Delsarte–Yudin bounds for 18 pure states on ℂP³ with the Riesz repulsion 1/r⁵

N = 18 pure states of a system with 4 levels act as classical particles. Unit vectors x and y have the distance r = √(1 − |⟨x,y⟩|²). The energy E sums 1/r⁵ over all 153 pairs, and E₀ is its minimum.

Bounds are rounded outwards (lower ones down, upper ones up). Gaps come from the printed bounds.

With t = |⟨x,y⟩|², a pair has f(t) = 1/(1 − t)^(5/2). The zonal polynomials of ℂP³ are P₁ = (4t − 1)/3, P₂ = (15t² − 10t + 1)/6, P₃ = (56t³ − 63t² + 18t − 1)/10, P₄ = (210t⁴ − 336t³ + 168t² − 28t + 1)/15, … By the addition theorem, each structure factor S_k = 1 + (1/9) Σ_pairs P_k(t) is a sum of squares. For h = Σ c_k P_k,
E = 162 c₀ − 9 h(1) + Σ_pairs (f − h) + 9 Σ_(k≥1) c_k S_k,
so E₀ ≥ 162 c₀ − 9 h(1) if h ≤ f and c₁, c₂, … ≥ 0.

Where should h touch f? The uniform moments are ⟨t^j⟩ = 1/4, 1/10, 1/20, … If S₁ to S_m vanished, a particle's 17 partners would have Σ t^j = 18⟨t^j⟩ − 1 = 7/2, 4/5, −1/10, … up to j = m. Rule m, the Gauss or Radau quadrature for these sums, puts w partners at each root t of a polynomial. As f's derivatives are nonnegative, its Hermite interpolant there is an h ≤ f. Each has c_k ≥ 0, and proves E₀ ≥ 9 Σ w f. The last column is the rule's own 1 + Σ w P_(m+1)(t), which no real configuration can make negative. All entries are calculated from the unrounded t and w.
m | polynomial | t (w) | f(t) | lower bound | S_(m+1)
1 | 34t − 7 | 7/34 (17) | 1.779 | 272.25 | −0.20
2 | t(35t − 8) | 0 (1.69), 8/35 (15.31) | 1.000, 1.913 | 278.85 | 1.6
At m = 3, 15t² + 50t − 11 has a root outside (0, 1). Rule 2 has S₄ = 1.0, S₅ = 0.67, S₆ = 1.3, S₇ = 0.91, S₈ = 0.95, and nothing negative up to k = 14, so by duality those degrees add nothing.

For an explicit h of degree 2, round the nodes to 0, 0.23, 0.23 (doubled where h is tangent). Calculated unrounded and shown to 4 decimals, f's divided differences are
order 0: 1, 1.9221, 1.9221
order 1: 4.0091, 6.2405
order 2: 9.702
h = 1 + 4.0091t + 9.702t(t − 0.23)
= 1 + 1.7776t + 9.702t²
= 2.4146 + 6.1842 P₁ + 3.8808 P₂.
Here f − h = t(t − 0.23)² f⁽³⁾(ξ)/6 ≥ 0, h(1) = 12.4796 and E₀ ≥ 278.8.

The best of 1000 numerical descents has, numerically, 2 kinds of site (14 + 4). Its pairs lie at t = 0 (×6), 1/8 (×42), 1/4 (×105), where f = 1.000, 1.396, 2.053. Its verified energy gives 278.85 ≤ E₀ ≤ 280.19. Relative to the upper bound, the gap is 2.8% at degree 1 and 0.48% at 2.

Of the remaining gap of 1.34, Σ (f − h) supplies 86.5% (all shares are uncertified, and from unrounded values). Here the trial's pairs are assigned to the relaxed optimum's nearest shell in t:
r | partners, relaxed | partners, trial | share of gap
0.878 | 15.3 | 16.33 | 86.5%
1.000 | 1.69 | 0.67 | under 0.1%
The S_k supply 13.5%. Forbidding P_k at degree 2 adds the last column to the relative gap. A 0 means zero within the solvers' tolerance.
k | c_k | relaxed S_k | trial S_k | share of gap | loss
1 | 6.17 | 0 | 0 | 0% | 45%
2 | 3.86 | 0 | 0.0052 | 13.5% | 2.4%

No slack term can exceed the gap, so a ground state has every r ≥ 0.7 (by interval bounds on the last f − h; the trial's least is 0.866) and S₁ ≤ 1.34/(9c₁) ≤ 0.025.